The best shape of cluster for the Kondo lattice model on the two-leg ladder at n = 1

Spin-½ electrons move on an infinite one-dimensional lattice with sites A and B in each cell. Each site i also has a localized spin ½, labelled i′. Each cell's bonds, with the far end's cell offset in brackets, are of two types:
  α (legs): A–A(1), B–B(1), with t = 1
  β (rungs): A–B, with t = 0.5
Each site has three bonds.

  H = −Σ_bonds t T_ij + Σ_sites J_K S_i·S_i′,

with T_ij = Σ_σ (c†_iσ c_jσ + h.c.) and S_i the spin at i. Here J_K = 0.5. There is n = 1 electron per site, and e is the ground-state energy per site.

Which of these clusters of five sites gives the highest lower bound on e? Sites are named by position, so B1 is site B of cell 1.
  (a) A0 B0 A1 A2 B2
  (b) A0 A1 B1 A2 A3
  (c) A0 A1 B1 B2 B3
  (d) A0 B0 A1 B1 A2

Bounds are rounded outwards (lower ones down, upper ones up), and a tiny safety margin can shift even round values. Gaps come from the printed numbers.

Averaging a ground state over the lattice's symmetries keeps its energy and gives equivalent terms equal means. All sites are equivalent. So if a cluster operator h has the same total coefficient, for each type of term, as one cell of H, then 2e = ⟨h⟩, which is at least the lowest level λ of h over all sectors of particle number and Sᶻ. Particle–hole symmetry makes a chemical potential unnecessary. A cluster's means refer to the lowest state of h, or to a mixture if there are several. A cell has two α bonds and one β bond, so with the sites numbered as listed, equal weights are:
cluster | bonds | shape | weight of a bond (α, β) | of a site
(a) | α 13 34, β 12 45 | path | 1, 1/2 | 2/5
(b) | α 12 24 45, β 23 | tree | 2/3, 1 | 2/5
(c) | α 12 34 45, β 23 | path | 2/3, 1 | 2/5
(d) | α 13 24 35, β 12 34 | 4-ring, one dangling site | 2/3, 1/2 | 2/5

Upper bounds come from trial states. Uncorrelated sites, filled at random so as to minimize just the on-site terms, have energy −0.375. A Fermi sea among frozen local spins (hardly any net spin) gives e ≤ −1.3250. Matrix-product states of bond dimension 16, 40 and 100 give e ≤ −1.2576, −1.3165 and −1.3332. A gap is the distance from a lower bound to −1.3332, relative to the energy −0.375 + 1.3332 = 0.9582 gained over the uncorrelated sites.

N lists the particle numbers in one optimal mixture, with uncertified probabilities.
cluster | equal weights | optimized weights | gap | N | seconds
(a) | −1.7662 | −1.7050 | 39% | 5 | 1
(b) | −1.7098 | −1.5186 | 19% | 2 (0.01), 3 (0.01), 4 (0.40), 5 (0.16), 6 (0.40), 7 (0.01), 8 (0.01) | 6
(c) | −1.7900 | −1.7043 | 39% | 4 (0.11), 5 (0.78), 6 (0.11) | 7
(d) | −1.6984 | −1.5186 | 19% | 5 (0.750), 6 (0.247), others (0.003) | 15

Clusters (b) and (d) tie for best after optimization, while with equal weights (d) is best. Reweighting helps (b) most, by 0.1912.

The weights of (a) round to
  h = −2(T_13 + T_34)/2 − 0.5(T_12 + T_45)/2 + 0.55(S_1·S_1′ + S_4·S_4′)/2 + 0.45 S_3·S_3′.
With 0, 1, 2, … electrons the lowest levels are about 0.00, −1.62, −2.89, −3.22, −3.403, −3.410, −3.403, −3.22, −2.89, −1.62, 0.00. The proved minimum gives e ≥ −3.4100/2 = −1.7050.

For (b), h is the sum over rows of the coefficient times the average of the operators.
operators | equal share | mean at equal shares (uncertified) | optimized coefficient, rounded
T_ij on α bonds, total −2:
  T_12 | 1/3 | 1.49 | −1
  T_24 | 1/3 | 0.82 | −1
  T_45 | 1/3 | 1.80 | 0
S_i·S_i′, total 1:
  S_1·S_1′ | 1/5 | −0.18 | 0
  S_2·S_2′ | 1/5 | −0.04 | 1
  S_3·S_3′ | 1/5 | −0.49 | 0
  S_4·S_4′ | 1/5 | −0.06 | 0
  S_5·S_5′ | 1/5 | −0.08 | 0
The terms that leave no choice add −0.5 T_23.
The levels are about 0.00, −1.92, −3.037, −3.037, −3.037, −3.037, −3.037, −3.037, −3.037, −1.92, 0.00. The proved minimum gives e ≥ −3.0372/2 = −1.5186. Equal weights let ⟨T_45⟩ exceed ⟨T_24⟩ by 0.98, and the optimum brings both to about 1.31. Site 5 ends up unused.

The gap 0.1854 of (b) splits among the terms of H by the difference of their uncertified means:
term | coefficient per site | mean in the bound | in the best trial state | part of the gap
T_ij on α bonds | −1 | 1.3139 | 1.1925 | 0.121
T_ij on β bonds | −0.25 | 0.6570 | 0.3270 | 0.083
S_i·S_i′ | 0.5 | −0.0810 | −0.1181 | −0.019

Two shapes can share H, each adding its own λ. Pairing (b) with (d) gains nothing at this precision. No other pair was tried.

Result: −1.5186 ≤ e ≤ −1.3332, a gap of 19%. The lower bound comes from cluster (b), as worked above.

With J_K set to zero, the optimized bounds become (a) −1.6862, (b) −1.5001, (c) −1.6862 and (d) −1.5001, so the lead is unchanged.